Casimir bounds for Cr₈ as a sawtooth ring of 4 triangles

All 8 sites are Cr³⁺ (s = 3/2). H = Σ J Sᵢ·Sⱼ over 12 bonds (model values, cm⁻¹):
J = 20 on 1–2, 1–8, 2–3, 3–4, 4–5, 5–6, 6–7, 7–8
J = 12 on 1–3, 1–7, 3–5, 5–7
Bound E₀, the lowest of its 65,536 energies, by splitting H into solvable pieces.

Bounds are rounded outwards (lower ones down, upper ones up). Gaps, the slack and its shares come from the printed numbers.

If H is a sum of pieces, E₀ is at least the sum of their lowest eigenvalues. S(A) sums the spins on the sites A, so S(A)² = Σ s(s+1) + 2Σ Sᵢ·Sⱼ. Two such spins of sizes a and b, coupled to c (written a ⊗ b → c), have S(A)·S(B) = [c(c+1) − a(a+1) − b(b+1)]/2. Images are under the 8 symmetries generated by (2 8)(3 7)(4 6) and (1 3)(4 8)(5 7).

Minimizing each bond, E₀ ≥ −8×20×(3/2)×(3/2 + 1) − 4×12×(3/2)×(3/2 + 1) = −780. That would need S₁·S(2,3,7,8) = −4×3.75 = −15, below its minimum −10.5.

A star is a site with some of its neighbours. A linear program shares the couplings among stars:
  6 S₁·S(2,3,7,8) ≥ −6×(3/2)×(6 + 1) = −63; likewise S₃·S(1,2,4,5), S₅·S(3,4,6,7) and S₇·S(1,5,6,8)
  14 S₁·S(2,8) ≥ −14×(3/2)×(3 + 1) = −84; likewise S₃·S(2,4), S₅·S(4,6) and S₇·S(6,8)
Pairs in several pieces get their full J: 14 + 6 = 20 on 1–2; 2×6 = 12 on 1–3 (and pairs equivalent by symmetry). So E₀ ≥ −4×63 − 4×84 = −588. No weights do better: ⟨Sᵢ·Sⱼ⟩ = −3 on 1–2, 1–8, 2–3, 3–4, 4–5, 5–6, 6–7, 7–8; −2.25 on 1–3, 1–7, 3–5, 5–7 obeys all such inequalities at this energy. But it makes S(1,2,3)² = 11.25 + 2×(−2×3 − 2.25) = −5.25, below its minimum 0.75.

Adding triangles:
  8 S₁·S(2,8) ≥ −8×(3/2)×(3 + 1) = −48; likewise S₃·S(2,4), S₅·S(4,6) and S₇·S(6,8)
  6 S(1,2,3)² ≥ 6×(1/2)×(3/2) = 4.5; likewise S(1,7,8)², S(3,4,5)² and S(5,6,7)²
Pairs in several pieces get their full J: 12 + 8 = 20 on 1–2 (and pairs equivalent by symmetry). Subtract the squares' s(s+1) terms, 72×3.75 = 270. So E₀ ≥ −4×48 + 4×4.5 − 270 = −444. Bicliques such as S(1,5)·S(3,7) gain nothing.

S(A)², S(B)² and S(A)·S(B) commute, so mixed pieces are solvable too, bonded or not:
  −0.8 S(1,2,3)·S(5,6,7) + 0.35 S(1,2,3)² + 0.35 S(5,6,7)² is least at 1/2 ⊗ 1/2 → 1: −0.8×0.25 + 0.35×0.75 + 0.35×0.75 = 0.325 [2 images]
  −7.75 S₂·S(4…8) + 3.85 S(4…8)² is least at 3/2 ⊗ 3/2 → 3: −7.75×2.25 + 3.85×3.75 = −3 [4 images]
  1.6 S₁·S(2,3,7,8) + 0.4 S(2,3,7,8)² is least at 3/2 ⊗ 3 → 3/2: 1.6×(−6) + 0.4×12 = −4.8 [4 images]
  −0.65 S₂·S(4,5,7,8) + 0.2 S(4,5,7,8)² is least at 3/2 ⊗ 2 → 7/2: −0.65×3 + 0.2×6 = −0.75 [4 images]
  0.3 S(2,6)·S(1,7,8) + 0.025 S(2,6)² + 0.4 S(1,7,8)² is least at 3 ⊗ 3/2 → 3/2: 0.3×(−6) + 0.025×12 + 0.4×3.75 = 0 [4 images]
Pairs in several pieces get their full J: 2×7.7 + 1.6 + 2×0.8 + 0.7 + 0.4 + 0.3 = 20 on 1–2; 7.7 + 2×1.6 + 0.8 + 0.7 + 0.4 − 0.8 = 12 on 1–3; 7.7 + 0.8 + 0.4 + 0.3 − 0.65 − 0.8 − 7.75 = 0 on 1–4; 2×0.8 − 2×0.8 = 0 on 1–5; 2×7.7 + 0.8 + 2×0.3 − 2×0.65 − 2×7.75 = 0 on 2–4; 2×7.7 + 2×0.4 + 2×0.05 − 0.8 − 2×7.75 = 0 on 2–6 (and pairs equivalent by symmetry). Subtract the squares' s(s+1) terms, 95.8×3.75 = 359.25. So E₀ ≥ 2×0.325 − 4×3 − 4×4.8 − 4×0.75 − 359.25 = −392.8.

Any state's mean energy bounds E₀ from above. A collinear state with 2, 4, 6, 8 down frustrates 1–3, 1–7, 3–5, 5–7 and gives −8×45 + 4×27 = −252. In a coupled state Sᵢ acts as gᵢS(A) (projection theorem), with g = 1 at first. Joining A to B adds the energy K times the product S(A)·S(B), where K = Σ J gᵢgⱼ over the bonds between them:
  Align S(1,3) to 3: g = 1/2, inner bonds 12×2.25 = 27.
  Align S(4,6) to 3: g = 1/2.
  S(4,6) with S₅, 3 ⊗ 3/2 → 3/2: product (3.75 − 12 − 3.75)/2 = −6, K = 2×20×(1/2) = 20, energy −120; g scales by (12 − 6)/3.75 = 8/5 and −3/5.
  S(4,5,6) with S₈, 3/2 ⊗ 3/2 → 3: product (12 − 3.75 − 3.75)/2 = 2.25, K = 0, energy 0; g scales by 1/2 and 1/2.
  S(4,5,6,8) with S₇, 3 ⊗ 3/2 → 3/2: product (3.75 − 12 − 3.75)/2 = −6, K = 12×(−3/10) + 20×(2/5) + 20×(1/2) = 14.4, energy −86.4; g scales by (12 − 6)/3.75 = 8/5 and −3/5.
  S₂ with S(4…8), 3/2 ⊗ 3/2 → 3: product (12 − 3.75 − 3.75)/2 = 2.25, K = 0, energy 0; g scales by 1/2 and 1/2.
  S(1,3) with S(2,4…8), 3 ⊗ 3 → 0: product (0 − 12 − 12)/2 = −12, K = 2×20×(1/2)×(1/2) + 12×(−3/10)×(1/2) + 20×(2/5)×(1/2) + 20×(8/25)×(1/2) + 12×(−6/25)×(1/2) = 13.96, energy −167.52.
So E₀ ≤ 27 − 120 − 86.4 − 167.52 = −346.92, with S = 0.

method | certified E₀ | relative gap to −373.64
12 bonds | ≥ −780.00 | 109%
+ 48 stars | ≥ −588.00 | 57%
+ 4 triangles | ≥ −444.00 | 19%
+ 1 biclique | ≥ −444.00 | 19%
18 pieces as above | ≥ −392.80 | 5.1%
best mixed pieces found (<0.1 s) | ≥ −392.58 | 5.1%
SDP, ⟨O†O⟩ ≥ 0 for O linear in the spins (6 moments, <0.1 s) | ≥ −430.01 | 15%
SDP, O quadratic (71 moments, <0.1 s) | ≥ −380.49 | 1.8%
collinear | ≤ −252.00 | 33%
coupled | ≤ −346.92 | 7.2%
matrix-product state (44 multiplets kept, S = 0, 0.3 s) | ≤ −373.64 | 0

Uncertified ⟨Sᵢ·Sⱼ⟩, averaged over images, in the matrix-product state (coupled state in brackets): −2.76 (−2.72) on 1–2, 1.43 (1.82) on 1–3. The last split's slack, −373.64 + 392.8 = 19.16, divides among its pieces by how far their means in that state (from unrounded correlations) exceed their minima:
piece | mean | minimum | share with images
1.6 S₁·S(2,3,7,8) + 0.4 S(2,3,7,8)² | −2.39 | −4.8 | 50%
−0.65 S₂·S(4,5,7,8) + 0.2 S(4,5,7,8)² | 0.24 | −0.75 | 21%
−7.75 S₂·S(4…8) + 3.85 S(4…8)² | −2.03 | −3 | 20%
−0.8 S(1,2,3)·S(5,6,7) + 0.35 S(1,2,3)² + 0.35 S(5,6,7)² | 0.96 | 0.325 | 7%
0.3 S(2,6)·S(1,7,8) + 0.025 S(2,6)² + 0.4 S(1,7,8)² | 0.092 | 0 | 2%